Onsager's lower bound for Ge⁹⁺

Ge⁹⁺ (vanadium-like germanium) has 23 electrons and a fixed nucleus, with H = Σᵢ(−½∇ᵢ² − 32/rᵢ) + W (continuum, nonrelativistic, atomic units), where W sums 1/rᵢⱼ over 253 pairs. Bound its lowest energy E by replacing W with a one-electron potential.

Bounds are rounded outwards (lower ones down, upper ones up). Gaps and percentages come from the printed numbers.

The Hartree–Fock determinant [Ar] 3d⁵ ⁶S gives E ≤ −2044.9. Its repulsion, 618.3, is a spherical Hartree energy of 689.6 less X = 71.3 for exchange and self-interaction. Dropping W leaves hydrogenic shells with 2, 8 and 13 electrons, so E ≥ −32²(2/2 + 8/8 + 13/18) ≥ −2787.6.

Smear each electron into a unit cloud ∝ exp(−|x − xᵢ|²/s²). By Newton's theorem two clouds repel by at most 1/rᵢⱼ, and the 23 clouds minus any screening charge σ have positive Coulomb energy, a square that we drop. If σ is a sum of Gaussians with charges q and radii a,

W ≥ Σᵢu(rᵢ) − D,  u(r) = Σq erf(r/√(a² + s²))/r − 1/(√(2π)s),  D = ΣΣqq′/√(π(a² + a′²)).

The electrons are now independent, so E is at least the sum of the 23 lowest levels of −½∇² − 32/r + u, less D. One Gaussian, with q = 20, a = 0.28 and s = 0.11, makes u = 20 erf(r/√0.0905)/r − 1/(0.11√(2π)) and D = 20²/(0.28√(2π)) ≤ 569.92. Sturm counts bound the levels from below, per electron: 1s² −441.41, 2s² −66.45, 2p⁶ −63.93, 3s² −18.63, 3p⁶ −16.90, 3d⁵ −12.99, so E ≥ −1602.91 − 569.92 ≥ −2172.9.

Mean radii run from 0.048 to 0.60, so let each electron take, at each r, the allowed s that makes u largest. Each row refits the parameters (the first four rows start from the later ones), and its gap is measured from −2044.9.

Gaussians in σ | total charge | allowed widths | E ≥ | gap | gap/X | seconds
1 | 20 | 0.11 | −2172.9 | 128.0 | 1.80 | 0.4
4 | 23 | 0.092 | −2151.2 | 106.3 | 1.49 | 0.4
3 | 23.07 | 0.061, 0.18 | −2121.8 | 76.9 | 1.08 | 0.5
3 | 23.1 | 0.046, 0.088, 0.2 | −2115.3 | 70.4 | 0.987 | 0.5
1 | 18.6 | all | −2145.0 | 100.1 | 1.40 | 0.3
2 | 22.4 | all | −2110.7 | 65.8 | 0.923 | 0.4
3 | 22.8 | all | −2108.5 | 63.6 | 0.892 | 1
4 | 23 | all | −2108.3 | 63.4 | 0.889 | 0.9

Of the first row's gap, more Gaussians alone remove 17%, free widths alone 22%, and both 50%.

With the single width 0.092, (q, a) = (1.4, 0.095), (6.9, 0.16), (6.4, 0.43), (8.3, 0.57) gives D ≤ 619.10 and, per electron, the lower bounds 1s² −431.44, 2s² −63.66, 2p⁶ −59.79, 3s² −16.90, 3p⁶ −15.20, 3d⁵ −11.63, so E ≥ −1532.09 − 619.10 ≥ −2151.2.

The last row's (q, a) = (1.8, 0.048), (5.8, 0.14), (7.1, 0.36), (8.3, 0.62) gives D ≤ 667.90 (the unrounded sum of self-energies near 26.9, 95.9, 55.9, 44.3 and cross terms near 79.6, 39.7, 27.1, 120, 85.5, 92.7). At a few radii, with one term for each Gaussian and the smeared electron's self-energy last, adding the terms as rounded:

r | best s | u(r) | screened charge 32 − ru
0.02 | 0.032 | 34 + 45 + 22 + 15 − 12 = 104 | 29.9
0.05 | 0.039 | 26.9 + 43.3 + 22.0 + 15.0 − 10.2 = 97.0 | 27.2
0.1 | 0.056 | 17.0 + 37.8 + 21.4 + 14.9 − 7.1 = 84.0 | 23.6
0.2 | 0.091 | 8.9 + 26.4 + 19.7 + 14.5 − 4.4 = 65.1 | 19.0
0.5 | 0.20 | 3.60 + 11.56 + 12.98 + 11.99 − 1.99 = 38.14 | 12.9
1 | 0.41 | 1.80 + 5.79 + 7.03 + 7.83 − 0.97 = 21.48 | 10.5

Its lowest levels, beside those of the bare nucleus:

subshell | electrons | −32²/2n² | level ≥ | running sum
1s | 2 | −512 | −414.60 | −829.20
2s | 2 | −128 | −60.58 | −950.36
2p | 6 | −128 | −55.58 | −1283.84
3s | 2 | −56.9 | −14.77 | −1313.38
3p | 6 | −56.9 | −12.99 | −1391.32
3d | 5 | −56.9 | −9.81 | −1440.37

So E ≥ −1440.37 − 667.90 ≥ −2108.3, and the gap of 63.4 is 3.1% of the upper bound's size and 10% of the repulsion. Deleting each Gaussian in turn, without refitting, costs 26, 117, 65 and 47.

Evaluating each step in the determinant splits the gap (uncertified):

source | first row | last row
smearing | 65.7 | 28.0
square: clouds about their mean | 39.8 | 34.4
square: that mean minus σ | 16.6 | 0.3
the rest: orbital relaxation, mesh and rounding | 5.9 | 0.7

The hole energy, u minus the potential of σ, stands in for exchange. Per electron:

orbital | ⟨r⟩ | s there | exchange | hole energy | ratio
1s | 0.048 | 0.039 | −10.8 | −16.4 | 1.5
2s | 0.21 | 0.095 | −3.92 | −6.93 | 1.8
2p | 0.18 | 0.084 | −3.80 | −7.73 | 2.0
3s | 0.60 | 0.23 | −1.61 | −2.96 | 1.8
3p | 0.60 | 0.23 | −1.44 | −2.99 | 2.1
3d | 0.58 | 0.23 | −1.42 | −2.94 | 2.1

Summed over the determinant's electrons, hole energies overshoot exchange by 11, 30 and 20 in shells n = 1, 2 and 3. The gap is 6.8 times the 3d orbital's binding energy, 9.39, far too coarse for ionization energies.